Sturmian bounds for Li₂H₆¹¹⁺ as a piece of the simple cubic lattice

Nuclei 1–8, of charges 1, 1, 1, 1, 1, 3, 1, 3, are fixed at (0,0,1), (1,0,0), (1,0,1), (1,1,0), (1,1,1), (2,0,0), (2,0,1) and (2,1,1), in units of 0.6. An electron in ℝ³, at distances r₁, …, r₈ from them, has H = −½Δ − 1/r₁ − … − 1/r₅ − 3/r₆ − 1/r₇ − 3/r₈ in atomic units. We enclose its ground energy E.

Bounds are rounded outwards (lower ones down, upper ones up), and the ratios Mv/v up for E's lower bound and down for its upper one. Gaps and percentages of −E come from the printed bounds.

The point group Cs makes the sites within {2,5} and {6,8} equivalent. The table gives the distances Rᵢⱼ, the potential of the other charges Zⱼ, and ⟨H⟩ (rounded up) in each nucleus's own 1s orbital. Distances, overlaps and matrices are shown rounded, but used unrounded.
site | to 1 | to 2 | to 3 | to 4 | to 5 | to 6 | to 7 | to 8 | Σ Zⱼ/Rᵢⱼ | 1s energy
1 | 0 | 0.849 | 0.6 | 1.04 | 0.849 | 1.34 | 1.2 | 1.34 | 10.3 | −8.06
2 | 0.849 | 0 | 0.6 | 0.6 | 0.849 | 0.6 | 0.849 | 1.04 | 14.8 | −9.30
3 | 0.6 | 0.6 | 0 | 0.849 | 0.6 | 0.849 | 0.6 | 0.849 | 14.9 | −9.40
4 | 1.04 | 0.6 | 0.849 | 0 | 0.6 | 0.849 | 1.04 | 0.849 | 13.5 | −9.11
6 | 1.34 | 0.6 | 0.849 | 0.849 | 1.04 | 0 | 0.6 | 0.849 | 10.9 | −15.0
7 | 1.2 | 0.849 | 0.6 | 1.04 | 0.849 | 0.6 | 0 | 0.6 | 15.8 | −9.48
Site 6 gives E ≤ −15.0, and merging all 12 units of charge gives E ≥ −72.

In the inner product of −½Δ + k²/2, k/rᵢ = Σₙ Pᵢₙ/n, where Pᵢₙ projects on the n² Sturmians of shell n about site i (hydrogen orbitals, all with exponent k). So H ≥ −k²/2 exactly when K = Σ ZᵢPᵢₙ/n is at most k (Birman–Schwinger). Past shell N, replacing 1/n by 1/(N+1) raises K and gives a lower bound on E, while replacing it by 0 gives an upper bound. As Σₙ Pᵢₙ = 1, either leaves a finite matrix.

For N = 1, K ≤ 6 + ½Σ ZᵢPᵢ₁, and that sum's nonzero eigenvalues are those of Mᵢⱼ = S(Rᵢⱼ)Zⱼ, with the overlap S(R) = (1+kR)e^(−kR). For a positive v, the top one lies between the least and greatest (Mv)ᵢ/vᵢ (Collatz–Wielandt). At k = 7.6, S(0.6) = 0.058, S(0.849) = 0.012, S(1.04) = 0.0033, S(1.2) = 0.0011 and the rest are under 0.0005. Here are M, with its columns summed over equivalent sites, and a v:
M | 1 | 2,5 | 3 | 4 | 6,8 | 7 | v | Mv/v
1 | 1 | 0.024 | 0.058 | 0.003 | 0.003 | 0.001 | 1 | 1.089
2 | 0.012 | 1.012 | 0.058 | 0.058 | 0.184 | 0.012 | 1 | 1.337
3 | 0.058 | 0.116 | 1 | 0.012 | 0.071 | 0.058 | 1 | 1.316
4 | 0.003 | 0.116 | 0.012 | 1 | 0.071 | 0.003 | 1 | 1.206
6 | <0.001 | 0.061 | 0.012 | 0.012 | 3.035 | 0.058 | 1 | 3.179
7 | 0.001 | 0.024 | 0.058 | 0.003 | 0.349 | 1 | 1 | 1.436
So K ≤ 6 + 3.179/2 ≤ 7.6, and E ≥ −28.88.
For the upper bound, K ≥ Σ ZᵢPᵢ₁. At k = 4, S(0.6) = 0.308, S(0.849) = 0.148, S(1.04) = 0.081, S(1.2) = 0.048 and S(1.34) = 0.030. Here are M, with its columns summed over equivalent sites, and a v:
M | 1 | 2,5 | 3 | 4 | 6,8 | 7 | v | Mv/v
1 | 1 | 0.295 | 0.308 | 0.081 | 0.178 | 0.048 | 3 | 4.097
2 | 0.148 | 1.148 | 0.308 | 0.308 | 1.168 | 0.148 | 9 | 4.112
3 | 0.308 | 0.617 | 1 | 0.148 | 0.885 | 0.308 | 8 | 4.282
4 | 0.081 | 0.617 | 0.148 | 1 | 0.885 | 0.081 | 7 | 4.284
6 | 0.030 | 0.389 | 0.148 | 0.148 | 3.443 | 0.308 | 17 | 4.001
7 | 0.048 | 0.295 | 0.308 | 0.081 | 1.851 | 1 | 12 | 4.107
So K reaches 4.001 ≥ 4, and E ≤ −8.

More shells, with k tuned, give these bounds in interval arithmetic. Only functions invariant under Cs are needed, as the ground state is positive.
N | functions | tail 12/(N+1) | lower | upper | gap/(−E) | time
1 | 6 | 6 | −28.4 | −8.0 | 119% | 30 ms
2 | 26 | 4 | −19.5 | −12.4 | 42% | 20 ms
3 | 68 | 3 | −17.8 | −15.5 | 13% | 40 ms
4 | 140 | 12/5 | −17.36 | −16.61 | 4.4% | 70 ms
6 | 406 | 12/7 | −17.20 | −17.00 | 1.2% | 0.2 s
8 | 888 | 4/3 | −17.157 | −17.073 | 0.49% | 0.9 s
10 | 1650 | 12/11 | −17.143 | −17.096 | 0.27% | 2.6 s
From N = 6 to 10 the gap falls like N^−2.8. The upper bound passes site 6's −15.0 by N = 3. An uncertified Ritz calculation in 398 Gaussians gives −17.125.

A cut only misprices the weight beyond it. Here, uncertified, are the N = 10 trial state's weights ⟨Pᵢₙ⟩ in percent, the Gaussians' ⟨1/rᵢ⟩ = −∂E/∂Zᵢ, and the same derivative of the N = 2 lower bound.
site | n=1 | 2 | 3 | 4 | 5 | 6 | n>6 | ⟨1/rᵢ⟩ | at N=2
1 | 0.4 | 4.0 | 16.4 | 31.8 | 28.2 | 9.9 | 9.3 | 0.894 | 1.72
2 | 9.3 | 30.7 | 36.3 | 15.0 | 3.7 | 1.7 | 3.3 | 1.56 | 1.95
3 | 9.3 | 30.9 | 38.8 | 14.5 | 1.8 | 1.6 | 3.1 | 1.57 | 1.88
4 | 5.8 | 25.2 | 40.8 | 20.7 | 2.5 | 1.9 | 3.1 | 1.42 | 1.84
6 | 30.6 | 31.4 | 24.8 | 9.2 | 1.5 | 0.9 | 1.6 | 2.15 | 3.43
7 | 18.6 | 44.8 | 29.2 | 3.6 | 1.7 | 0.7 | 1.4 | 1.94 | 2.23
So ⟨−½Δ⟩ ≈ −17.12 + 0.894 + 2×1.56 + 1.57 + 1.42 + 6×2.15 + 1.94 ≈ 4.7. Cutting only some sites from 8 shells to 2 drops the lower bound from −17.16 to −17.60 for {6,8} (2.6% of −E), −17.57 for {1} (2.4%), −17.41 for {2,5} (1.5%), −17.29 for {4} (0.76%), −17.27 for {3} (0.64%) and −17.21 for {7} (0.29%).

Changing the charge of {2,5}, at N = 8:
charge | E
0.25 | [−14.911, −14.824]
0.5 | [−15.642, −15.556]
0.75 | [−16.390, −16.304]
1 | [−17.157, −17.073]
1.25 | [−17.945, −17.862]
1.5 | [−18.756, −18.674]
E is concave in it, with slope −2⟨1/r₂⟩. So the chords from 1 to 0.25 and 1.5 prove 1.4 ≤ ⟨1/r₂⟩ ≤ 1.69.